The best order of 4 unequal inverse-square repellers in a linear harmonic trap

4 classical particles move on the x axis: 1 of kind A (charge q = 3, trap energy 1.5x²), 1 of kind B (charge q = 4, trap energy 2x²), 1 of kind C (charge q = 6, trap energy 3x²) and 1 of kind D (charge q = 9, trap energy 4.5x²). A pair at distance r adds qq′/r². Find the order in the ground state, and enclose its energy E₀.

Bounds, including the cost of other orders, are rounded outwards (lower ones down, upper ones up), and the closest rival's energy down and its slack up. Percentages come from the printed bounds.

Clusters first. Write each trap energy as kx²/2. The k total 22, so Lagrange's identity bounds the trap energy below by Σ_pairs kk′r²/44, and each pair can be minimized alone.
pair | number | energy | best r | minimum
AB | 1 | (3/11)r² + 12/r² | 2.576 | 3.6181
AC | 1 | (9/22)r² + 18/r² | 2.576 | 5.4272
AD | 1 | (27/44)r² + 27/r² | 2.576 | 8.1408
BC | 1 | (6/11)r² + 24/r² | 2.576 | 7.2363
BD | 1 | (9/11)r² + 36/r² | 2.576 | 10.8544
CD | 1 | (27/22)r² + 54/r² | 2.576 | 16.2816
So E₀ ≥ 51.55. The sum of a triple's three such pair energies has the minimum (certified as below) ACB 19.175 (×1), ADB 25.795 (×1), ADC 34.378 (×1), BDC 40.238 (×1). Each pair lies in 2 triples, and dividing the total by 2 gives E₀ ≥ 59.79.

In a fixed order each pair energy is convex in x′ − x, so it lies above its tangent at trial positions, a constant force 2qq′/r³. The particles then decouple. With G the net force on one from the others, minimizing kx²/2 − Gx gives E ≥ E_trial − Σ (kx − G)²/(2k) for that whole order. Take ACDB at −2.96, −1.28, 0.67, 2.63. For each later particle, a row gives the distance, the pair energy and the force on that particle.
A₁ | 1.68, 6.3776, 7.592 | 3.63, 2.049, 1.129 | 5.59, 0.384, 0.137
C₂ | 1.95, 14.2012, 14.565 | 3.91, 1.5698, 0.803
D₃ | 1.96, 9.3711, 9.562
particle | G | kx | slack
A₁ | −8.858 | −8.88 | 8.1×10⁻⁵
C₂ | −7.776 | −7.68 | 0.00077
D₃ | 6.132 | 6.03 | 0.00058
B₄ | 10.502 | 10.52 | 4.1×10⁻⁵
The rows' pair energies sum to 8.8106 + 15.771 + 9.3711, and the trap adds 33.9115. The minimum for ACDB is therefore in [67.8627, 67.8642].

trial for ACDB | lower | upper | gap/E₀
equal spacing 1.9 from −3.05, matched to the equilibrium | 65.2 | 68.4 | 4.7%
equilibrium rounded to 0.1 | 67.42 | 67.93 | 0.75%
equilibrium rounded to 0.01 | 67.8627 | 67.8642 | 0.0022%
equilibrium rounded to 0.001 | 67.864002 | 67.864053 | 7.5×10⁻⁵%
Measured from the final upper bound, the cluster bounds leave 24% and 12%.

The closest rival, ADCB, taken at −2.85, −0.94, 1.01, 2.73, has the unbalanced forces 0.036, 0.188, −0.302, 0.108, so it can't go below its energy less its slack, 68.107 − 0.012 = 68.095. Certifying all 12 orders (up to reflection) at their equilibria, in interval arithmetic, took under 0.01 s.
rank | order | spacings | E, at least
1 | ACDB | 1.68, 1.95, 1.96 | 67.864045
2 | ADCB | 1.91, 1.94, 1.73 | 68.106
3 | ABDC | 1.48, 1.78, 2.05 | 68.90
4 | BADC | 1.41, 1.65, 2.05 | 69.75
5 | ADBC | 1.90, 1.74, 1.62 | 69.76
6 | BDAC | 1.95, 1.62, 1.51 | 70.26
7 | ABCD | 1.46, 1.56, 1.95 | 71.22
8 | ACBD | 1.65, 1.53, 1.75 | 71.70
9 | BACD | 1.39, 1.44, 1.94 | 72.17
10 | BCAD | 1.70, 1.41, 1.62 | 72.58
11 | CABD | 1.47, 1.24, 1.72 | 74.59
12 | CBAD | 1.58, 1.24, 1.60 | 74.63
The first equilibrium's energy is at most 67.864046. So 67.864045 ≤ E₀ ≤ 67.864046, and the ground state is ACDB. Any inequivalent order costs at least 0.24 more, about 0.35% of E₀.